Choosing moments to bound the energy of o-xylylene in the Pariser–Parr–Pople model

The molecule is C₈H₈, with the SMILES C=C1C=CC=CC1=C. Its eight carbons, numbered in that order, have one π orbital each, and the eight bonds are 1–2–…–8 and 2–7. The Hamiltonian is H = −t Σ hᵢⱼ + U Σ nᵢ↑nᵢ↓ + Σ Vᵢⱼ(nᵢ − 1)(nⱼ − 1), where hᵢⱼ = Σσ (c†ᵢσ cⱼσ + h.c.) hops along a bond. Here t = 2.4 eV and U = 8 eV. The geometry is idealized as flat, with bonds of 1.4 Å, regular rings and radial bonds from the rings. The last sum has each pair of atoms once. At r Å apart, Vᵢⱼ is the screened form U/(2√(1 + 0.6117r²)) rounded to 0.01 eV, which at the shortest distances gives 2.70 eV at 1.40 Å, 1.87 eV at 2.42 Å and 1.66 eV at 2.80 Å.

E₀ is the lowest energy of this finite lattice model with eight π electrons. Which of nine families of constraints raise a lower bound on it most cheaply?

Bounds are rounded outwards (lower ones down, upper ones up). Unless stated otherwise, gaps and percentages come from the printed numbers.

The Hückel levels are ±5.264, ±3.108, ±2.864 and ±0.708 eV, so eight free electrons close a shell below a gap of 1.416 eV, at a total of −23.89 eV. With the interaction, the best determinant found, which breaks spin symmetry with |n↑ − n↓| up to 0.73, gives E₀ ≤ −13.679 eV, and a Lanczos vector of spin 0 over 4900 determinants gives E₀ ≤ −15.127 eV. Their difference, 1.448 eV, serves as the correlation energy.

A ground state makes the matrix ⟨A†B⟩ positive semidefinite for A, B in any list of operators, and has ⟨A†(Σnᵢ − 8)⟩ = 0, so the least ⟨H⟩ under these conditions is a lower bound. The first list has 1, cᵢσ, nᵢ, nᵢ↑nᵢ↓, cᵢ↑cᵢ↓, the spins Sᵢ and their adjoints. Averaging over spin rotations, particle–hole conjugation and the symmetry (1↔8, 2↔7, 3↔6, 4↔5) leaves 78 unknown moments, and the bound is −23.890 eV, which up to rounding is no better than dropping the interaction. No state has the optimal moments found. They make atom 2 empty, single and double with probabilities p₀ = 0.000, p₁ = 1.000 and p₂ = 0.000, for which Cauchy–Schwarz limits √(⟨h₁₂⟩² + ⟨h₂₃⟩² + ⟨h₂₇⟩²) to √(8p₁)(√p₀ + √p₂) = 0.00, yet they have √(1.550² + 0.953² + 0.775²) = 1.98.

At atom 2 the equations of motion are
  [c₂↑, H] = −2.4c₁↑ − 2.4c₃↑ − 2.4c₇↑ + 8n₂↓c₂↑ + φc₂↑,
  [n₂↓c₂↑, H] = 8n₂↓c₂↑ + φn₂↓c₂↑ − 2.4(n₂↓c₁↑ − S⁻₂c₁↓ + c†₁↓c₂↑c₂↓) − 2.4(n₂↓c₃↑ − S⁻₂c₃↓ + c†₃↓c₂↑c₂↓) − 2.4(n₂↓c₇↑ − S⁻₂c₇↓ + c†₇↓c₂↑c₂↓),
where φ = 2.7(n₁ − 1) + 2.7(n₃ − 1) + 2.7(n₇ − 1) + 1.87(n₄ − 1) + … is the potential of the other atoms.
They suggest some of these nine candidates, each taken together with adjoints, spin-rotated images and i ↔ j:
- Hubbard operators: nᵢ↓cᵢ↑ on the 8 atoms
- spin-flip hops: c†ᵢ↑cⱼ↓ on the 8 bonds
- singlet pairs: cᵢ↑cⱼ↓ − cᵢ↓cⱼ↑ on the 8 bonds
- spin-dressed electrons: Sᶻᵢcⱼ↑ + S⁻ᵢcⱼ↓ on the 8 bonds
- pair-dressed holes: c†ⱼ↓cᵢ↑cᵢ↓ on the 8 bonds
- spin-3/2 operators: S⁺ᵢcⱼ↓ on the 8 bonds
- spin twists: Sᵢ×Sⱼ on the 8 bonds
- distant spin dressings: Sᶻᵢcₖ↑ + S⁻ᵢcₖ↓ on the 10 pairs i, k two bonds apart
- two-site density matrices: ρ ⪰ 0 on the 8 bonds

Each round tries every candidate left. The table gives the share of the remaining gap that it closes, and in brackets the moments that it adds. Of those that close at least 2% and a third of the round's largest share, the best per added moment is kept. A row ends when its family is kept. We stop after six rounds. Figures for sets whose bounds aren't printed use unrounded values.

candidate | round 1 | round 2 | round 3 | round 4 | round 5 | round 6
Hubbard operators | 79% (22) | 71% (17)
spin-flip hops | 1% (32) | 17% (32) | 0% (32) | 3% (32) | 0.5% (32) | 1% (22)
singlet pairs | 45% (16) | 22% (16) | 0% (16) | 0% (16) | 0% (16) | 2% (11)
spin-dressed electrons | 0% (55) | 41% (50) | 42% (74)
pair-dressed holes | 45% (45) | 22% (45) | 7% (69) | 6% (115) | 4% (153)
spin-3/2 operators | 0% (41) | 8% (36) | 0% (36) | 5% (21) | <0.1% (4) | <0.1% (4)
spin twists | 0% (16) | 14% (16) | 0% (16) | 2% (16) | 0.4% (16) | 0.3% (16)
distant spin dressings | 0% (77) | 12% (77) | 22% (107) | 18% (167)
two-site density matrices | 30% (5)

round | added | moments | largest block | seconds for the kept set | E₀ ≥ | gap/correlation energy
1 | two-site density matrices | 83 | 5 | 0.1 | −21.225 | 421%
2 | Hubbard operators | 100 | 8 | 0.1 | −16.883 | 121%
3 | spin-dressed electrons | 174 | 16 | 0.1 | −16.154 | 71%
4 | distant spin dressings | 341 | 26 | 0.2 | −15.974 | 58%
5 | pair-dressed holes | 494 | 34 | 0.3 | −15.942 | 56%
6 | singlet pairs | 505 | 34 | 0.3 | −15.924 | 55%

The spin-dressed electrons work together with the two-site density matrices: they raise the bound by under 0.001 eV in round 1, but by 2.511 eV in round 2. Once the Hubbard operators are in, the gain from singlet pairs falls from 1.356 eV to under 0.001 eV. Leaving one family out of the final set multiplies its gap by 1.19 (two-site density matrices), 1.32 (Hubbard operators), 1.65 (spin-dressed electrons), 1.19 (distant spin dressings), 1.06 (pair-dressed holes) and 1.02 (singlet pairs).

Here are some uncertified moments of the optima found, beside the symmetry-averaged trial state's. Spin correlations are left out where the energy needn't fix them yet.

moment | round 1 | round 2 | round 6 | trial state
⟨n₁↑n₁↓⟩ | 0.053 | 0.082 | 0.112 | 0.113
⟨n₂↑n₂↓⟩ | 0.053 | 0.169 | 0.181 | 0.178
⟨n₃↑n₃↓⟩ | 0.062 | 0.143 | 0.162 | 0.159
⟨n₄↑n₄↓⟩ | 0.062 | 0.147 | 0.165 | 0.164
⟨h₁₂⟩ | 1.228 | 1.283 | 1.320 | 1.351
⟨h₂₃⟩ | 1.218 | 1.024 | 0.960 | 0.889
⟨h₂₇⟩ | 0.925 | 0.824 | 0.807 | 0.788
⟨h₃₄⟩ | 1.321 | 1.316 | 1.403 | 1.412
⟨h₄₅⟩ | 1.321 | 1.117 | 1.024 | 0.994
⟨S₁·S₂⟩ | – | – | −0.322 | −0.345
⟨S₂·S₃⟩ | – | – | −0.155 | −0.138
⟨S₂·S₇⟩ | – | – | −0.101 | −0.107
⟨S₃·S₄⟩ | – | – | −0.333 | −0.348
⟨S₄·S₅⟩ | – | – | −0.192 | −0.175

With the multipliers checked in interval arithmetic, the families kept give −15.924 ≤ E₀ ≤ −15.127 eV. For the plain Hubbard model on the same graph, in units of t, here is the bracket with the first list and Hubbard operators, and the share of it that one more family closes.

model | Hubbard, U = 1t | Hubbard, U = 2t | Hubbard, U = 4t
E₀ ≤ | −8.132 | −6.652 | −4.573
E₀ ≥ | −8.266 | −7.025 | −5.294
spin-flip hops | 0% | 0% | 0%
singlet pairs | 0% | 0% | 0%
spin-dressed electrons | 55% | 56% | 55%
pair-dressed holes | 12% | 9% | 7%
spin-3/2 operators | 0% | 0% | 0%
spin twists | 0% | 0% | 0%
distant spin dressings | 46% | 40% | 30%
two-site density matrices | 0% | 0% | 0%